Bounds on the pair-binding energy of a 12-site piece of the square lattice in the attractive Hubbard model

The sites, with one orbital each, lie on a square grid:

 1   2       3   4
 5   6   7   8   9  10
        11  12

The 14 nearest-neighbour bonds are 1–2, 3–4, 5–6–7–8–9–10, 11–12, 1–5, 2–6, 3–8, 4–9, 7–11 and 8–12. The Hamiltonian is H = −t Σ hᵢⱼ + U Σ nᵢ↑nᵢ↓, where hᵢⱼ = Σσ (c†ᵢσ cⱼσ + h.c.) hops along a bond. Here t = 1 and U = −1, so energies are in units of t.

E(N) is the lowest energy of this finite lattice model with N electrons and any spin. We bound Δ = E(10) + E(8) − 2E(9).

Bounds are rounded outwards (lower ones down, upper ones up). Differences and percentages come from the printed numbers.

The one-electron levels are ±2.6029, ±2.0821, ±1.5015, ±0.6474, ±0.4650 and 0 (twice), so nine free electrons leave an open shell, with one in the orbital at −0.4650. Site by site, the frontier orbital is (0.50, 0.12, −0.06, −0.10, 0.12, −0.45, −0.44, 0.07, 0.02, 0.04, 0.17, 0.52) at −0.4650.

energy | N = 8 | N = 9 | N = 10 | second difference
free electrons | −13.6678 | −14.1328 | −14.5978 | 0.0000
least interaction energy | −4 | −4 | −5 | −1
best determinant found (upper bounds) | −15.132 | −15.868 | −16.827 | −0.223
Lanczos vector (upper bounds) | −15.299 | −16.039 | −17.033 | −0.254

The Lanczos vectors have spins 0, 1/2 and 0. To prove Δ < 0, a lower bound on E(9) must exceed the mean of its neighbours' upper bounds, −16.166. For each N we minimize ⟨H⟩ over moments for which ⟨A†B⟩ is a positive semidefinite matrix and ⟨A†(Σnᵢ − N)⟩ = 0, averaging over the symmetry (2↔5), and verify the dual solution in interval arithmetic. For N = 9 every multiplet has a member with total Sᶻ = ½, so that is fixed too. Rung 0 draws A and B from 1, cᵢσ, nᵢ, nᵢ↑nᵢ↓, cᵢ↑cᵢ↓ and the spins Sᵢ, and each later rung adds a family, all together with adjoints, spin-rotated images and i ↔ j.

rung | added | most moments | seconds | E(8) ≥ | E(9) ≥ | E(10) ≥ | Δ ≥ | Δ ≤
0 | – | 758 | 0.9 | −17.668 | −18.133 | −19.598 | −5.188 | 3.934
1 | nᵢ↓cᵢ↑ on the 12 sites | 1092 | 1.4 | −15.555 | −16.326 | −17.259 | −0.736 | 0.320
2 | c†ⱼ↓cᵢ↑cᵢ↓ on the 14 bonds | 2446 | 9.5 | −15.519 | −16.269 | −17.234 | −0.675 | 0.206
3 | c†ᵢσ cⱼσ′ and cᵢσ cⱼσ′ on the 14 bonds | 4384 | 38 | −15.434 | −16.188 | −17.172 | −0.528 | 0.044

No rung decides the sign of Δ, which the trial states put at −0.254. The last brackets on the three energies are 0.135, 0.149 and 0.139 wide, which makes that on Δ 0.572 wide, or 225% of the trial states' |Δ|.

Rung 2 gives these bounds when it is told less about the sector. With only the mean number fixed, it admits an equal mixture of 8 and 10 electrons, so no list of operators could prove Δ < 0.

rung 2 with | E(8) ≥ | E(9) ≥ | E(10) ≥ | Δ ≥ | Δ ≤
no condition on Sᶻ | −15.519 | −16.438 | −17.234 | −0.675 | 0.544
only ⟨Σnᵢ⟩ = N | −15.519 | −16.438 | −17.234 | −0.675 | 0.544

These are some of the last rung's uncertified moments, with the symmetry-averaged trial states' in brackets.

moment | N = 8 | N = 9 | N = 10
⟨n₁⟩ | 0.586 (0.479) | 0.812 (0.766) | 1.004 (1.057)
⟨n₂⟩ | 0.474 (0.468) | 0.487 (0.470) | 0.493 (0.469)
⟨n₃⟩ | 0.883 (1.052) | 0.913 (1.048) | 1.022 (1.057)
⟨n₄⟩ | 0.597 (0.619) | 0.640 (0.623) | 0.691 (0.629)
⟨n₆⟩ | 0.683 (0.610) | 0.851 (0.823) | 0.980 (1.010)
⟨n₇⟩ | 0.692 (0.618) | 0.848 (0.821) | 0.968 (1.000)
⟨n₈⟩ | 0.672 (0.645) | 0.704 (0.647) | 0.713 (0.640)
Σ⟨nᵢ↑nᵢ↓⟩ | 2.022 (1.813) | 2.371 (2.093) | 2.906 (2.665)

Around other electron numbers, rung 2 gives:

N | E(N) ≥ | E(N) ≤ | Δ ≥ | trial Δ | Δ ≤
5 | −11.560 | −11.490 | – | – | –
6 | −13.360 | −13.291 | 0.738 | 0.963 | 1.101
7 | −14.284 | −14.129 | −0.621 | −0.332 | −0.022
8 | −15.519 | −15.299 | 0.045 | 0.430 | 0.870
9 | −16.269 | −16.039 | −0.675 | −0.254 | 0.206
10 | −17.234 | −17.033 | 0.129 | 0.664 | 1.066
11 | −17.668 | −17.363 | −0.893 | −0.342 | 0.268
12 | −18.385 | −18.035 | −0.266 | 0.344 | 1.044
13 | −18.668 | −18.363 | – | – | –